Building a superpotential for a Song–Lin-type potential for bottom–charm mesons, one function at a time

In the continuum in three dimensions, H = −0.4∇² + V(r), in GeV and GeV⁻¹, for a reduced mass of 1.25, with V(r) = −0.6/√r + 0.5√r. Bound the lowest level E with ℓ = 0 and with ℓ = 1 by factorizing H. Errors are relative to the kinetic energy.

Bounds are rounded outwards (lower ones down, upper ones up). Errors come from the printed numbers, unless stated otherwise.

For ℓ = 0 and any φ(r), let A = d/dr − 1/r + φ. On reduced radial functions H = 0.4A†A + L, where L = V + 0.4(φ′ + 2φ/r − φ²), so E ≥ inf L (Barta), as A†A ≥ 0. If the solution of Au = 0 has a finite norm and energy, it gives the upper bound ⟨L⟩. Maximizing inf L is a convex problem. Of 29 candidate terms, each step adds the one that does best and can be rounded and proved in interval arithmetic, with near ties going to the shorter formula. A few of the others, picked by rank, are compared with it, using unrounded and uncertified optima. The tables give each step's bounds, L at a few radii, and the time to round and prove the lower bound. Errors are measured from the middle of the node count's interval.

1. Alone, r^(1/4) leaves an error of 17%. Using a constant instead would make it 2.4 times as large, and using 1/(5 + r) instead would make it 3.6 times as large. With φ = 0.8r^(1/4), L = 0.72/r^(3/4) − 0.6/√r + 0.244√r ≥ 0.34, tightest at r ≈ 1.5. Here u = r exp(−0.64r^(5/4)).
2. Adding r e^(−0.2r) removes 91% of the error. That gain would be 94% as large with r/(25 + r²), 8.6% with 1/(2 + r) and under 1% with 1/r. With φ = 0.45r^(1/4) + 0.294r e^(−0.2r), L = 0.405/r^(3/4) − 0.6/√r + 0.419√r + 0.3528e^(−0.2r) − 0.02352r e^(−0.2r) − 0.10584r^(5/4) e^(−0.2r) − 0.0345744r²e^(−0.4r) ≥ 0.383, tightest at r ≈ 0.78 and 2.2. Here u = r exp(−0.36r^(5/4) + 7.35e^(−0.2r) + 1.47r e^(−0.2r)).
3. Adding r e^(−r²) removes 48% of the error. That gain would be 75% as large with r/√(0.25 + r²), 14% with 1/(0.5 + r) and under 1% with 1/r. With φ = 0.38r^(1/4) + 0.3544r e^(−0.2r) + 0.04r e^(−r²), φ′ = 0.095/r^(3/4) + 0.07088(5 − r)e^(−0.2r) + 0.04(1 − 2r²)e^(−r²) and L ≥ 0.3851, tightest at r ≈ 0.51, 1.1 and 2.6.

A validated node count gives 0.3874160 < E < 0.3874161, with a kinetic energy near 0.285.
step | lower | error | upper | error | L(0.2) | L(0.84) | L(1.5) | L(2.5) | L(4) | time
1 | 0.34 | 17% | 0.3913 | 1.4% | 1.175 | 0.390 | 0.340 | 0.368 | 0.443 | 9 ms
2 | 0.383 | 1.5% | 0.38754 | 0.043% | 0.5195 | 0.3831 | 0.3844 | 0.3838 | 0.4167 | 40 ms
3 | 0.3851 | 0.81% | 0.387482 | 0.023% | 0.4300 | 0.3855 | 0.3864 | 0.3854 | 0.4094 | 60 ms

Refitting without one term multiplies the final unrounded error by ∞ (r^(1/4)), 9.4 (r e^(−0.2r)) and 2.0 (r e^(−r²)). At step 3 the dual optimum (uncertified), the lowest-energy distribution that these terms can't rule out, puts probabilities 0.099, 0.508 and 0.393 at r ≈ 0.476, 1.11 and 2.65. Its ⟨r⟩ ≈ 1.65 and ⟨V⟩ ≈ 0.101 compare with the true 1.64 and 0.102.

For ℓ = 1, L = V + 0.4(φ′ + 4φ/r − φ²).

1. Alone, r^(1/4) leaves an error of 11%. Using a constant instead would make it 2.1 times as large, and using 1/(10 + r) instead would make it 3.0 times as large. With φ = 0.7r^(1/4), L = 1.19/r^(3/4) − 0.6/√r + 0.304√r ≥ 0.699, tightest at r ≈ 2.6. Here u = r² exp(−0.56r^(5/4)).
2. Adding r e^(−0.1r) removes 95% of the error. That gain would be 99% as large with r/√(25 + r²). With φ = 0.355r^(1/4) + 0.1985r e^(−0.1r), L = 0.6035/r^(3/4) − 0.6/√r + 0.44959√r + 0.397e^(−0.1r) − 0.00794r e^(−0.1r) − 0.056374r^(5/4) e^(−0.1r) − 0.0157609r²e^(−0.2r) ≥ 0.7301, tightest at r ≈ 1.7 and 3.8. Here u = r² exp(−0.284r^(5/4) + 19.85e^(−0.1r) + 1.985r e^(−0.1r)).
3. Adding r e^(−0.25r²) removes 67% of the error. That gain would be 64% as large with r/(0.25 + r²). With φ = 0.29r^(1/4) + 0.2327r e^(−0.1r) + 0.0243r e^(−0.25r²), φ′ = 0.0725/r^(3/4) + 0.02327(10 − r)e^(−0.1r) + 0.01215(2 − r²)e^(−0.25r²) and L ≥ 0.73119, tightest at r ≈ 1.3, 2.1 and 4.6.

A validated node count gives 0.73172508 < E < 0.73172509, with a kinetic energy near 0.299.
step | lower | error | upper | error | L(0.7) | L(1.7) | L(2.6) | L(3.8) | L(6) | time
1 | 0.699 | 11% | 0.7348 | 1.0% | 1.092 | 0.735 | 0.699 | 0.722 | 0.810 | 10 ms
2 | 0.7301 | 0.54% | 0.731747 | 0.0073% | 0.7722 | 0.7302 | 0.7309 | 0.7302 | 0.7440 | 30 ms
3 | 0.73119 | 0.18% | 0.7317288 | 0.0012% | 0.73943 | 0.73129 | 0.73143 | 0.73178 | 0.73765 | 80 ms

At step 3 the dual optimum (uncertified), the lowest-energy distribution that these terms can't rule out, puts probabilities 0.083, 0.638 and 0.279 at r ≈ 1.18, 2.18 and 4.58. Its ⟨r⟩ ≈ 2.77 and ⟨V⟩ ≈ 0.431 compare with the true 2.75 and 0.432.

These factorizations alone put the excitation energy between 0.3437 and 0.3467.